Periodic minorants for the fluxonium potential φ² + 6 cos φ + 0.6 cos 2φ

A Josephson junction shunted by an inductor, at half a flux quantum, has H = 4n² + V in units of its charging energy, with V = φ² + 6 cos φ + 0.6 cos 2φ. Here n = −i d/dφ, and φ runs over the whole line. Bound the two lowest levels, E₀ and E₁.

Bounds, including those on π² and E₁ − E₀, are rounded outwards (lower ones down, upper ones up). Gaps come from the printed numbers.

Replacing the cosines by −6.6 leaves an oscillator of frequency 4, so E₀ ≥ −4.60 and E₁ ≥ −0.60. To do better, take a whole number M, put z = cos(φ/M), and keep the first J of the positive terms in φ² = M²[2(1 − z) + (1/3)(1 − z)² + (4/45)(1 − z)³ + …], for |φ| ≤ πM. Neumann cuts at ±πM only lower the levels, so in each parity the lesser of the inner level and the least V outside is a lower bound. With M = 2, V > 32.6 outside, as π² > 9.8, and J = 1 gives V ≥ 4.8z⁴ + 7.2z² − 8z + 2.6 inside. The inner problem's lowest even and odd states ψ have the sign of a factor G, so μₜ = ∫zᵗGψ dφ are moments of a positive measure (Handy and Bessis). Write (H − E)Gh(z) = GR, with primes for d/dz. Then ∫GRψ dφ = 0 is their recursion.
For E₀, with G = 1 and μ₀ = 1:
  R = (z² − 1)h″ + zh′ + (4.8z⁴ + 7.2z² − 8z + 2.6 − E)h
  4.8μₜ₊₄ + 7.2μₜ₊₂ − 8μₜ₊₁ + [0.2(5t² + 13) − E]μₜ − t(t − 1)μₜ₋₂ = 0
  μ₄ = (−13 + 5E + 40μ₁ − 36μ₂)/24
  μ₅ = (−18μ₁ + 5Eμ₁ + 40μ₂ − 36μ₃)/24
  μ₆ = (59 − 15E − 120μ₁ + 42μ₂ + 10Eμ₂ + 80μ₃)/48
At E = 3.27,
  h = z⁶ + z⁵ − 2.1z⁴ − 5.7z³ − 1.53z² + 6.27z + 4.455
  h′ = 6z⁵ + 5z⁴ − 8.4z³ − 17.1z² − 3.06z + 6.27
  h″ = 30z⁴ + 20z³ − 25.2z² − 34.2z − 3.06
  R = 4.8z¹⁰ + 4.8z⁹ − 2.88z⁸ − 28.16z⁷ + 4.866z⁶ + 30.186z⁵ − 6.225z⁴ − 10.097z³ + 2.0211z² + 0.6291z + 0.07515
R is positive for −1 < z < 1, with minimum 0.0074 at z ≈ 0.604. As h > 0 too, the local energy E + R/h exceeds E, and E₀ > 3.27 (Barta).
For E₁, with G = sin(φ/4) and μ₀ = 1:
  R = (z² − 1)h″ + (2z + 1)h′ + (4.8z⁴ + 7.2z² − 8z + 2.85 − E)h
  4.8μₜ₊₄ + 7.2μₜ₊₂ − 8μₜ₊₁ + [0.05(20t² + 20t + 57) − E]μₜ + tμₜ₋₁ − t(t − 1)μₜ₋₂ = 0
  μ₄ = (−57 + 20E + 160μ₁ − 144μ₂)/96
  μ₅ = (−20 − 97μ₁ + 20Eμ₁ + 160μ₂ − 144μ₃)/96
  μ₆ = (251 − 60E − 560μ₁ + 78μ₂ + 40Eμ₂ + 320μ₃)/192
At E = 3.6,
  h = −z⁴ − 2z³ + 0.8z² + 4z + 2.3
  h′ = −4z³ − 6z² + 1.6z + 4
  h″ = −12z² − 12z + 1.6
  R = −4.8z⁸ − 9.6z⁷ − 3.36z⁶ + 12.8z⁵ + 13.55z⁴ − 4.1z³ − 5.24z² + 0.2z + 0.675
R is positive for −1 < z < 1, with minimum 0.044 at z ≈ 0.473. Also h > 0, so E₁ > 3.6.

The table has the best bounds found for other M and J too, each with an exactly checked h. Diagonalization guides the choice of M, E and the highest moment, and the times leave out the lower orders run first. The gap is from E₀'s lower bound to its best upper bound, which is given below, relative to E₁ − E₀ ≈ 0.724.

M | J | highest moment in either parity | E₀ ≥ | E₁ ≥ | gap | seconds
2 | 1 | 12 | 3.28 | 3.78 | 0.82 | 0.2
2 | 2 | 16 | 3.74 | 4.40 | 0.18 | 0.3
3 | 1 | 20 | 3.63 | 4.24 | 0.33 | 0.4
3 | 3 | 24 | 3.8662 | 4.5873 | 0.0061 | 0.6
4 | 4 | 32 | 3.87051 | 4.59417 | 1.6×10⁻⁴ | 2
5 | 8 | 40 | 3.87062340 | 4.594347452 | 1.8×10⁻⁷ | 3

For M = 3 and J = 3 the potential is 19.2z⁶ − 28.8z⁴ + 23.2z³ + 16.2z² − 44.4z + 21.2. Moments up to z⁸, z¹², z¹⁶ and z²⁰ give E₀ ≥ 1.3, 3.64, 3.859 and 3.8662.

From above, a Gaussian of variance v, and φ times it, have the energies
  1/v + v + 6 exp(−0.5v) + 0.6 exp(−2v)
  3/v + 3v + 6(1 − v) exp(−0.5v) + 0.6(1 − 4v) exp(−2v)

oscillator states of each parity | v | E₀ ≤ | E₁ ≤
1 | 2 | 4.72 | 5.22
4 | 0.7 | 3.87076 | 4.594374
12 | 0.7 | 3.87062353 | 4.594347522
45 | 0.4 | 3.87062353 | 4.594347522

So the best bounds put the transition energy E₁ − E₀ in [0.723723922, 0.723724122].